Bound states of a network with five attractive vertices and two leads

The wires are AB, AC, AG, BD, CE, CF, DG, DI, EG, EH, HI of length 1. Half-infinite leads start at A and H. A continuous ψ has the energy ∫ψ′² + Σαψ(vertex)², with α = −2 at A, G and I; α = −1 at B and E; α = 0 at C, D, F and H. Count the levels λ = −κ² below the continuum, and bound them.

Bounds on λ and κ are rounded outwards (lower ones down, upper ones up), and for the supersolution κ coth κℓ is rounded down and κ/sinh κℓ up. Percentages and factors come from the printed bounds, and are rounded up.

For given vertex values, named after the vertices, the least energy is approached with ψ linear on the wires and nearly constant on the leads:

A² + B² + 3C² + 3D² + 2E² + F² + G² + 2H² − 2AB − 2AC − 2AG − 2BD − 2CE − 2CF − 2DG − 2DI − 2EG − 2EH − 2HI
= (F − C)² + (B − A − D)² + 2(C − A/2 − E/2)² + 2(H − E/2 − I/2)² − (1/2)(I + 2D + E)² − (1/2)(A + 2D + E + 2G)² + 2(E + D)² + 4(D + G/4)² + (11/4)G².

With two negative squares, there are exactly two negative levels.

Cutting every wire at its midpoint lowers all levels, and forcing ψ = 0 at a vertex's neighbours raises the lowest. Either way, each attractive vertex is left at the centre of a star, whose κ solves one equation.

vertex | cut star | pinned star
A | κ[1 + 3 tanh(κ/2)] = 2, κ ≤ 0.889 | unbound: Σ1/ℓ = 3 ≥ 2
B | κ[2 tanh(κ/2)] = 1, κ ≤ 1.044 | unbound: Σ1/ℓ = 2 ≥ 1
E | κ[3 tanh(κ/2)] = 1, κ ≤ 0.84 | unbound: Σ1/ℓ = 3 ≥ 1
G | κ[3 tanh(κ/2)] = 2, κ ≤ 1.223 | unbound: Σ1/ℓ = 3 ≥ 2
I | κ[2 tanh(κ/2)] = 2, κ ≤ 1.544 | unbound: Σ1/ℓ = 2 ≥ 2

So λ₁ ≥ −2.39. No pinned star binds, though the network does.

For given vertex values, the least energy plus κ²∫ψ² is a quadratic form. Its matrix Q has the diagonal α + κ×(leads) + Σκ coth κℓ and the off-diagonals −κ/sinh κℓ. At κ = 0.98, (κ coth κℓ, κ/sinh κℓ) is (1.301, 0.857) for ℓ = 1. Rounded down and applied to (29, 38, 15, 41, 27, 10, 44, 32, 104), Q gives

A: 2.883×29 − 0.857×(38 + 15 + 44) = 0.478
B: 1.602×38 − 0.857×(29 + 41) = 0.886
C: 3.903×15 − 0.857×(29 + 27 + 10) = 1.983
D: 3.903×41 − 0.857×(38 + 44 + 104) = 0.621
E: 2.903×27 − 0.857×(15 + 44 + 32) = 0.394
F: 1.301×10 − 0.857×15 = 0.155
G: 1.903×44 − 0.857×(29 + 41 + 27) = 0.603
H: 3.582×32 − 0.857×(27 + 104) = 2.357
I: 0.602×104 − 0.857×(41 + 32) = 0.047

Such a positive vector with no negative row (a supersolution) makes Q positive semidefinite, so λ₁ ≥ −0.9604. In general Q has one negative pivot for each level below −κ². Take the pivots from A to I.

At κ = 0.973 they are 2.86, 1.34, 3.59, 3.33, 2.69, 1.08, 0.882, 3.18, 0.0011, and at 0.972 the negative one is I's −0.0021, so −0.9468 ≤ λ₁ ≤ −0.9447.
At κ = 0.626 they are 2.01, 0.817, 2.71, 2.21, 2.04, 0.733, −1.82, 2.70, 0.00070, and at 0.625 the negative ones are G's −1.8 and I's −0.0020, so −0.3919 ≤ λ₂ ≤ −0.3906.

Against those upper bounds, κ² of the deepest cut stars overstates the binding energies by at most a factor of 2.6 and a factor of 3.9, and the supersolution, with κ set just above the numerical ground state's, overstates the first by at most 1.7%.

With R the inverse of the zero-energy form's matrix, changing one α by −1/Rᵥᵥ makes that form singular, and a level passes through zero.

vertex | α | Rᵥᵥ | the count becomes
A | −2 | −3/22 | 1 for α ≥ 16/3
B | −1 | 21/22 | 3 for α < −43/21 ≈ −2.05
C | 0 | 5/11 | 3 for α < −11/5
D | 0 | 3/11 | 3 for α < −11/3
E | −1 | 17/22 | 3 for α < −39/17 ≈ −2.29
F | 0 | 16/11 | 3 for α < −11/16 ≈ −0.688
G | −2 | 4/11 | 3 for α < −19/4
H | 0 | 3/11 | 3 for α < −11/3
I | −2 | −27/22 | 1 for α ≥ −32/27 ≈ −1.19